Temple and Schur bounds for Ni₃Cu₂ as an edge-capped cubane

Sites 1, 2 are Cu²⁺ (s = 1/2); sites 3, 4, 5 are Ni²⁺ (s = 1). H = Σ J Sᵢ·Sⱼ over 8 bonds (model values, cm⁻¹):
J = 60 on 1–5, 2–5
J = 40 on 1–3, 1–4, 2–3, 2–4
J = 10 on 3–4
J = −10 on 1–2
Bound E(S), the lowest energy of total spin S, and find the ground state's spin.

Bounds are rounded outwards (lower ones down, upper ones up), and the squared elements w and the terms of Schur's sum are rounded up. Errors and differences come from the printed numbers.

With S(…) summing spins, H is H₀ = −10 S₁·S₂ + 10 S₃·S₄ + 40 S(1,2)·S(3,4,5) plus V = 20 S₁·S₅ + 20 S₂·S₅. If S(1,2), S(3,4) and S(3,4,5) have spins a, b and c, H₀ has Kambe's levels ε = −25 a(a+1) + 5 b(b+1) − 20 c(c+1) + 20 S(S+1) − 12.5. Piece by piece,
  20 S₅·S(1,2) ≥ −20×1×(1 + 1) = −40
So V ≥ −40.

By Weyl, a sector's nth level is at least its nth ε − 40; ρ is this bound for n = 2. Its first Kambe state has ⟨H⟩ = η ≥ E, where each bond of V adds J × projection factors × the dot product of the groups it joins. V's squared elements w to other states follow from 6j symbols, and only nonzero ones are listed. Temple gives E ≥ η − Σw/(ρ − η) if η < ρ. The Schur complement gives E ≥ L if L < ρ and Σ w/(ε − 40 − L) ≤ η − L.

S = 2, 8 multiplets: (a, b, c) = (1, 2, 3) at ε = −152.5, (1, 1, 2) at −52.5, (1, 2, 2) at −32.5, (0, 1, 2) at −2.5, …
  η = −152.5 + 20×(1/2)×(1/3)×(−4) + 20×(1/2)×(1/3)×(−4) = −1075/6, between −179.167 and −179.166, and ρ = −92.5.
  To (1, 2, 2) at −32.5: w = (20 + 20)²×7/45 < 248.9
  Temple: E ≥ −179.167 − 248.9/86.666 ≥ −182.04.
  Schur: L = −181.46 works, as 248.9/108.96 ≤ 2.285 ≤ 2.293.

S = 1, 9 multiplets: (a, b, c) = (1, 1, 2) at ε = −132.5, (1, 2, 2) at −112.5, (1, 0, 1) at −62.5, (1, 1, 1) at −52.5, …
  η = −132.5 + 20×(1/2)×(1/2)×(−3) + 20×(1/2)×(1/2)×(−3) = −162.5, and ρ = −152.5.
  To (1, 1, 1) at −52.5: w = (20 + 20)²×5/48 < 166.7
  Temple: E ≥ −162.5 − 166.7/10 ≥ −179.17, worse than Weyl's −172.5.
  Schur: L = −164.81 works, as 166.7/72.31 ≤ 2.306 ≤ 2.31.

Diagonalization certifies −180.9120 ≤ E(2) ≤ −180.9119. Errors from that upper end, relative to η − E ≈ −179.166 + 180.9119 = 1.7459, with Schur and Ritz keeping the lowest Kambe states exactly:
  Weyl: ≥ −192.5 (664%)
  Temple: ≥ −182.04 (65%)
  1 to 2 states: ≥ −181.46 (31%), ≤ −179.166 (100%)
  3 to 7 states: ≥ −180.9168 (0.28%), ≤ −180.882 (1.7%)
Second-order perturbation theory, −179.166 − 248.9/120 ≈ −181.24, is too low by 19% of η − E.

For other spins Weyl gives E(0) ≥ −142.5 from (1, 0, 1), E(3) ≥ −72.5 from (1, 2, 3), E(4) ≥ 87.5 from (1, 2, 3). So S = 2 is lowest, by between −164.81 + 180.9119 = 16.1019 and −162.5 + 180.912 = 18.412 cm⁻¹.